Boundary terms in a cluster bound for the Kondo lattice model on the chain at n = 5/8

Spin-½ electrons move on an infinite one-dimensional lattice. Each site i also has a localized spin ½, labelled i′. The bonds are j–(j+1). Each site has two bonds.

  H = −Σ_bonds t T_ij + Σ_sites J_K S_i·S_i′,

with T_ij = Σ_σ (c†_iσ c_jσ + h.c.), n_i = n_i↑ + n_i↓ and S_i the spin at i. Here t = 1 and J_K = 6. There are n = 5/8 electrons per site, and e is the ground-state energy per site.

Take 4 consecutive sites, numbered 1 to 4. Which equalities between the means of equivalent operators raise its lower bound on e most, starting from equal weights?

Bounds are rounded outwards (lower ones down, upper ones up). Gaps and percentages come from the printed numbers.

Averaging a ground state over the lattice's symmetries keeps its energy and gives equivalent terms equal means. So if a cluster operator h has the same total coefficient, for each type of term, as one cell of H − μ Σ n_i, then e − 0.625μ = ⟨h⟩, which is at least the lowest level λ of h over all sectors of particle number and Sᶻ. Each bound has its own best μ, and a cluster's means refer to a mixture of the lowest states of h with the right density. The cluster has the bonds 12 23 34. Equal weights give
  h = −(1/3)(T_12 + T_23 + T_34) + 1.5(S_1·S_1′ + S_2·S_2′ + S_3·S_3′ + S_4·S_4′) − μ[0.25(n_1 + n_2 + n_3 + n_4)],
and e ≥ −3.2585 at μ ≈ −4.13. The largest sector has 346 states. Some of the means that should agree are (uncertified)
  S_1·S_1′ −0.496, S_2·S_2′ −0.407;
  T_12 0.577, T_23 0.500;
  n_1 0.675, n_2 0.575.

Upper bounds come from trial states. Uncorrelated sites, filled at random so as to minimize just the on-site terms, have energy −2.8125. A Fermi sea among frozen local spins (hardly any net spin) gives e ≤ −1.5664. Matrix-product states of bond dimension 16, 40 and 100 give e ≤ −3.2001, −3.2011 and −3.2012, the last with Sᶻ = 3/16 per cell. A gap is the distance from a lower bound to −3.2012, relative to the energy −2.8125 + 3.2012 = 0.3887 gained over the uncorrelated sites.

If operators F and G are equivalent in the lattice, a multiple of F − G may be added to h, and the best one forces ⟨F⟩ = ⟨G⟩. Below, operators are averaged over the permutations generated by (1 4)(2 3). We write X_ij = Σ_σ (c†_iσ c_jσ + h.c.) n_i,−σ, S_ij = ½ c†_i σ c_j + h.c. (σ being the Pauli matrices) and R_kij = c†_k↑ c†_k↓ (c_i↓ c_j↑ + c_j↓ c_i↑) + h.c. For the five types of operator whose means disagree most, among simple ones on up to three orbitals, imposing just the most violated relation gives
  n_1 − n_2, with mean 0.100: e ≥ −3.2554;
  S_2·S_2′ − S_1·S_1′, with mean 0.089: e ≥ −3.2544;
  T_12 − T_23, with mean 0.077: e ≥ −3.2570;
  S_2′·S_23 − S_1′·S_12, with mean 0.056: e ≥ −3.2564;
  n_2 S_3·S_3′ − n_2 S_1·S_1′, with mean 0.031: e ≥ −3.2578.
Each step below makes such trials and keeps the best, reoptimizing all coefficients.
step | F | G | ⟨F⟩, ⟨G⟩ before | both after | lower bound | its rise as a share of the starting gap
1 | S_2·S_2′ | S_1·S_1′ | −0.407, −0.496 | −0.451 | −3.2544 | 7.2%
2 | n_2 n_3 | n_1 n_2 | 0.324, 0.266 | 0.290 | −3.2466 | 14%
3 | n_2 | n_1 | 0.630, 0.620 | 0.625 | −3.2451 | 2.6%
4 | S_1′·S_12 | S_2′·S_12 | −0.244, −0.299 | −0.277 | −3.2329 | 21%
5 | T_12 | T_23 | 0.544, 0.438 | 0.494 | −3.2241 | 15%
6 | X_21 | X_12 | 0.027, 0.0004 | 0.028 | −3.2230 | 1.9%
7 | R_123 | R_234 | 0.013, −0.004 | −0.002 | −3.2224 | 1.0%
8 | n_1 S_2′·S_3′ | n_2 S_3′·S_4′ | 0.059, 0.050 | 0.057 | −3.2221 | 0.5%
9 | n_2 T_34 | n_1 T_23 | 0.363, 0.355 | 0.357 | −3.2219 | 0.3%
10 | S_2′·S_24 | S_1′·S_13 | 0.121, 0.108 | 0.113 | −3.2218 | 0.2%
11 | n_2 S_1·S_3′ | n_2 S_1′·S_3 | 0.003, −0.003 | −0.003 | −3.2217 | 0.2%
12 | S_2′·S_12 | S_2′·S_23 | −0.265, −0.269 | −0.267 | −3.2216 | 0.2%

At step 2 the largest mismatch, 0.110 between T_12 and T_23, would have gained 0.0036, against 0.0078 for the one kept. Steps 2, 4, 6, 7, 8, 9, 10, 11 and 12 bring in operators that h did not contain. Rounded to three decimals, the final certificate, at μ = −4.091, adds to h
  2.911(S_2·S_2′ − S_1·S_1′) + 0.025(n_2 n_3 − n_1 n_2) + 2.004(n_2 − n_1) + 0.435(S_1′·S_12 − S_2′·S_12) + 0.164(T_12 − T_23) + 0.124(X_21 − X_12) + 0.085(R_123 − R_234) + 0.045(n_1 S_2′·S_3′ − n_2 S_3′·S_4′) + 0.042(n_2 T_34 − n_1 T_23) + 0.026(S_2′·S_24 − S_1′·S_13) + 0.052(n_2 S_1·S_3′ − n_2 S_1′·S_3) + 0.11(S_2′·S_12 − S_2′·S_23).
With 0, 1, 2, … electrons the lowest levels are about 0.00, −0.52, −0.665, −0.665, −0.664, −0.630, −0.47, 3.49, 8.10. The proved minimum gives e ≥ −0.6647 − 4.091 × 0.625 ≥ −3.2216.

Optimizing the weights of H's terms imposes 3 relations and gives −3.2438. Whole families (on any orbitals, primed or not), with d_i = n_i↑ n_i↓, P_ij = c†_i↑ c†_i↓ c_j↓ c_j↑ + h.c. and Y_ij = Σ_σ (c†_iσ c_jσ + h.c.)(n_i,−σ − n_j,−σ)², add to that:
family | more relations | lower bound | share of that gap closed
+ S_k·S_ij | 5 | −3.2239 | 47%
+ n_k S_i·S_j | 14 | −3.2304 | 31%
+ d_k S_i·S_j | 14 | −3.2371 | 16%
+ S_i·S_j | 5 | −3.2394 | 10%
+ X_ij | 3 | −3.2406 | 7.5%
+ n_i d_j | 3 | −3.2427 | 2.6%
+ n_i n_j | 1 | −3.2434 | 0.9%
+ P_ij | 1 | −3.2437 | 0.2%
+ Y_ij | 1 | −3.2437 | 0.2%
+ the families on up to two orbitals together | 16 | −3.2274 | 38%
+ the families on up to three orbitals together | 52 | −3.2209 | 54%
The first eight families' largest mismatches at the optimized weights are S_1′·S_12 −0.231 against S_2′·S_12 −0.314; n_2 S_3·S_4′ −0.021 against n_1 S_2·S_3′ −0.033; d_2 S_1′·S_2′ 0.00001 against d_1 S_1′·S_2′ −0.003; S_1′·S_2 −0.028 against S_1·S_2′ −0.050; X_12 0.046 against X_21 0.022; n_1 d_2 0.001 against n_2 d_1 0.00003; n_2 n_3 0.291 against n_1 n_2 0.283; P_23 0.005 against P_12 0.003.
The families d_k T_ij, d_i, d_i d_j, n_k T_ij and R_kij, with five relations in all, gain next to nothing alone and have no row. The last row took 3 s from a warm start, and the twelve chosen relations reach 98% of its gain over their starting point.

The gap 0.0197 of the best bound splits among the terms of H by the difference of their uncertified means:
term | coefficient per site | mean in the bound | in the best trial state | part of the gap
S_i·S_i′ | 6 | −0.45498 | −0.45504 | −0.0004
T_ij | −1 | 0.4910 | 0.4710 | 0.0200
These approximate parts add up to 0.0196.

Result: −3.2209 ≤ e ≤ −3.2012, a gap of 5.1%. The lower bound comes from adding the families on up to three orbitals together, by a separate certificate that is not shown.